Blume–Emery–Griffiths model on the lattice of corner-sharing octahedra, with J₁, J₂, K₁ and D

The infinite lattice of corner-sharing octahedra consists of the integer points (x, y, z) with exactly one odd coordinate, with metric R² = x² + y² + z². Each site has a spin S = 0 or ±1, and H = Σ J SᵢSⱼ + Σ K Sᵢ²Sⱼ² + Σ D Sᵢ², counting each pair once, with couplings labelled by symmetry class.

class | R² | example | pairs per site
1 | 2 | (1,0,0) to (0,1,0) | 4
2 | 4 | (0,1,0) to (2,1,0), ends share 2 class-1 neighbours | 2

Bound the ground-state energy per site, E₀, for (J₁, J₂, K₁, D) = (20, 22, −7, 56), (−20, 3, 19, −7), (10, 11, 4, 2) and (4, 2, 1, −2).

With spatial averages Q = ⟨S²⟩, C = ⟨SᵢSⱼ⟩ and X = ⟨Sᵢ²Sⱼ²⟩, the energy per site is E = 4J₁C₁ + 2J₂C₂ + 4K₁X₁ + DQ. An inequality that holds in every state of a small cluster can be averaged over all the cluster's symmetry images. That makes it a linear constraint on these moments in any configuration, periodic or not. Below, a, b, c, … are the values on a cluster's sites, in order, and brackets give the classes of their pairs. Each step adds a constraint that the last optimum violates, and minimizes E again. The steps were picked from a wider search, with the final certificate known.

For (20, 22, −7, 56), E = 56Q + 80C₁ + 44C₂ − 28X₁. Term by term, E ≥ −152 at the moments (Q, C₁, C₂, X₁) = (0, −1, −1, 1).
On the pair a (1,0,0), b (0,1,0) [in class 1], a² + b² − 2a²b² ≥ 0 in all 3² states, so L₁ = Q − X₁ ≥ 0. It was −1 at the last optimum; now linear programming gives E ≥ −124 at (0, −1, −1, 0).
On the sites of L₁, ab + a²b² ≥ 0 in all 3² states, so L₂ = C₁ + X₁ ≥ 0. It was −1; now E ≥ −96 at (1, −1, −1, 1).
On the right triangle a (1,0,0), b (0,1,0), c (2,1,0) [ab, ac in class 1; bc in 2], 2a² + b² + c² + 2ab + 2ac + 2bc − a²b² − a²c² ≥ 0 in all 3³ states, so L₃ = 2Q + 2C₁ + C₂ − X₁ ≥ 0. It was −2; now E ≥ −24 at (1, −1/3, −1, 1/3).
On the sites of L₁, −a² − b² + a²b² ≥ −1 in all 3² states, so L₄ = 1 − 2Q + X₁ ≥ 0. It was −2/3; now E ≥ −16 at (1/2, 0, −1, 0).
The certificate is E + 16 = 40L₃ + 12L₄ + 4(1 + C₂), in which no term is negative. From above, a search of periodic cells suggests S = −1 where x + y + z ≡ 1 mod 4; otherwise S = +1 (6-site cell). Per cell SᵢSⱼ sums to 0 over 24 and −12 over 12 pairs, and the moments are (1, 0, −1, 1), so E₀ = −16.
Relative to the ordering energy (a uniformly random configuration’s energy minus this one’s), 224/9 + 16 = 368/9, the gap went 333%, 264%, 196%, 20%, 0, and dropping one constraint reopens it to 196% (L₃) or 20% (L₄). The simpler choice of S = 0 everywhere has moments (0, 0, 0, 0), so the certificate's nonzero terms are L₄ = 1 and 1 + C₂ = 1, and it lies 12·1 + 4·1 = 16 above the lower bound.

For (−20, 3, 19, −7), E = −7Q − 80C₁ + 6C₂ + 76X₁. With L₁ to L₄, E ≥ −179/2 at (1/2, 1, −1, 0).
On the sites of L₁, −ab + a²b² ≥ 0 in all 3² states, so L₅ = −C₁ + X₁ ≥ 0. It was −1; now E ≥ −17 at (1, 1, −1, 1).
On the sites of L₃, the integer N = b+c−2a has ⟨N⟩ = 0 and ⟨N²⟩ = 6Q − 8C₁ + 2C₂, so N(N−1) ≥ 0 gives L₆ = 3Q − 4C₁ + C₂ ≥ 0. It was −2; now E ≥ −11 at (3/5, 1/5, −1, 1/5).
On (0,1,0), (2,1,0) [in class 2], a² + b² + 2ab ≥ 0 in all 3² states, so L₇ = Q + C₂ ≥ 0. It was −2/5; now E ≥ −10 at (2/3, 1/3, −2/3, 1/3).
On the sites of L₃, 2a² + b² + c² − 2ab − 2ac + 2bc − a²b² − a²c² ≥ 0 in all 3³ states, so L₈ = 2Q − 2C₁ + C₂ − X₁ ≥ 0. It was −1/3; now E ≥ −43/5 at (3/5, 1/5, −3/5, 1/5).
On (1,0,0), (0,1,0), (0,0,1) [all pairs in class 1], −a² − b² − c² + a²b² + a²c² + b²c² ≥ −1 in all 3³ states, so L₉ = 1 − 3Q + 3X₁ ≥ 0. It was −1/5; now E ≥ −8 at (2/3, 1/3, −1/3, 1/3).
On the square a (1,0,0), b (0,1,0), c (2,1,0), d (1,2,0) [ab, ac, bd, cd in 1; ad, bc in 2], N = a−b−c+d has ⟨N⟩ = 0 and ⟨N²⟩ = 4Q − 8C₁ + 4C₂, so N(N−1) ≥ 0 gives L₁₀ = Q − 2C₁ + C₂ ≥ 0. It was −1/3; now E ≥ −6 at (2/3, 1/3, 0, 1/3).
The certificate is E + 6 = 5L₄ + 68L₅ + L₉ + 6L₁₀. Take S = −1 where z ≡ 0 mod 4; S = +1 for 2; otherwise S = 0 (6-site cell). Per cell SᵢSⱼ sums to 8 over 24 and 0 over 12 pairs, which matches the optimum, so E₀ = −6.
Relative to the ordering energy, 262/9 + 6 = 316/9, the gap went 238%, 31%, 14%, 11%, 7.4%, 5.7%, 0, and dropping one constraint reopens it to 4.7% (L₄), 86% (L₅), 1.4% (L₉) or 5.7% (L₁₀). For general couplings the multipliers are −4J₁ − 2J₂ − 4K₁ − D on L₄, −4J₁ − 4J₂ on L₅, (8J₁ + 6J₂ + 8K₁ + D)/3 on L₉ and 2J₂ on L₁₀. Varying D alone, the proof holds for −10 ≤ D ≤ −2. Below −10 the structure is beaten by S = −1 everywhere, with moments (1, 1, 1, 1). Above −2 it is beaten by S = −1 at (0,0,1); S = +1 at (0,0,3); otherwise S = 0, with periods (2,2,0), (2,0,2), (0,2,2) (6-site cell), with moments (1/3, 0, −1/3, 0).

For (10, 11, 4, 2), E = 2Q + 40C₁ + 22C₂ + 16X₁. With L₁ to L₁₀, E ≥ −44/3 at (2/3, −1/6, −2/3, 1/3).
On the sites of L₃, b² + c² + ab + ac + 2bc ≥ 0 in all 3³ states, so L₁₁ = Q + C₁ + C₂ ≥ 0. It was −1/6; now E ≥ −14 at (2/3, −1/3, −1/3, 1/3).
On the square a (1,0,0), b (0,1,0), c (2,1,0), d (1,2,0), add these lines, whose means follow the arrows:
  a² + b² + c² + d² → 4Q
  2(ab + ac + bd + cd) → 8C₁
  2(ad + bc) → 4C₂
Over 3⁴ states the least sum is 0, so L₁₂ = Q + 2C₁ + C₂ ≥ 0. It was −1/3; now E ≥ −8 at (2/3, 0, −2/3, 1/3).
The certificate is E + 8 = 4L₄ + 2L₇ + 4L₉ + 20L₁₂. Take S = −1 at (0,1,0), (1,0,2); S = +1 at (1,0,0), (0,1,2); otherwise S = 0, with periods (2,2,0), (2,0,2), (0,2,2) (6-site cell). Per cell SᵢSⱼ sums to 0 over 24 and −8 over 12 pairs, which matches the optimum, so E₀ = −8.
Relative to the ordering energy, 76/9 + 8 = 148/9, the gap went 41%, 36%, 0, and dropping one constraint reopens it to 8.1% (L₄), 12% (L₉) or 36% (L₁₂). Dropping just L₇ costs nothing. For general couplings the multipliers are 2J₂ − 4K₁ − D on L₄, 2J₂ − 2J₁ on L₇, (8K₁ + D − 2J₂)/3 on L₉ and 2J₁ on L₁₂. Varying J₂ alone, the proof holds for 10 ≤ J₂ ≤ 17. Below 10 the structure is beaten by S = −1 where 2x + z ≡ 0 mod 4; S = +1 for 2; otherwise S = 0 (6-site cell), with moments (2/3, −1/3, 0, 1/3). Above 17 it is beaten by S = −1 where x + y + z ≡ 1 mod 4; otherwise S = +1 (6-site cell), with moments (1, 0, −1, 1).

For (4, 2, 1, −2), E = −2Q + 16C₁ + 4C₂ + 4X₁. With L₁ to L₁₂, E ≥ −10 at (1, −1, 1, 1).
On the sites of L₉, 2a² + 2b² + 2c² + 3ab + 3ac + 3bc − a²b² − a²c² − b²c² ≥ 0 in all 3³ states, so L₁₃ = 2Q + 3C₁ − X₁ ≥ 0. It was −2; now E ≥ −16/3 at (2/3, −1/3, 0, 1/3).
The certificate is E + 16/3 = L₂ + (16/3)L₄ + 4L₁₂ + (7/3)L₁₃. Take S = −1 where 2x + z ≡ 0 mod 4; S = +1 for 2; otherwise S = 0 (6-site cell). Per cell SᵢSⱼ sums to −8 over 24 and 0 over 12 pairs, which matches the optimum, so E₀ = −16/3.
Relative to the ordering energy, 4/9 + 16/3 = 52/9, the gap went 81%, 0, and dropping one constraint reopens it to 27% (L₄), 23% (L₁₂) or 81% (L₁₃). Dropping just L₂ costs nothing. As X₁ = 1/3 + L₂ − (1/3)L₄ − (1/3)L₁₃, any configuration within ε of E₀ has 1/3 − (1/7)ε ≤ X₁ ≤ 1/3 + ε.

The searches whose results were kept took 0.4 s.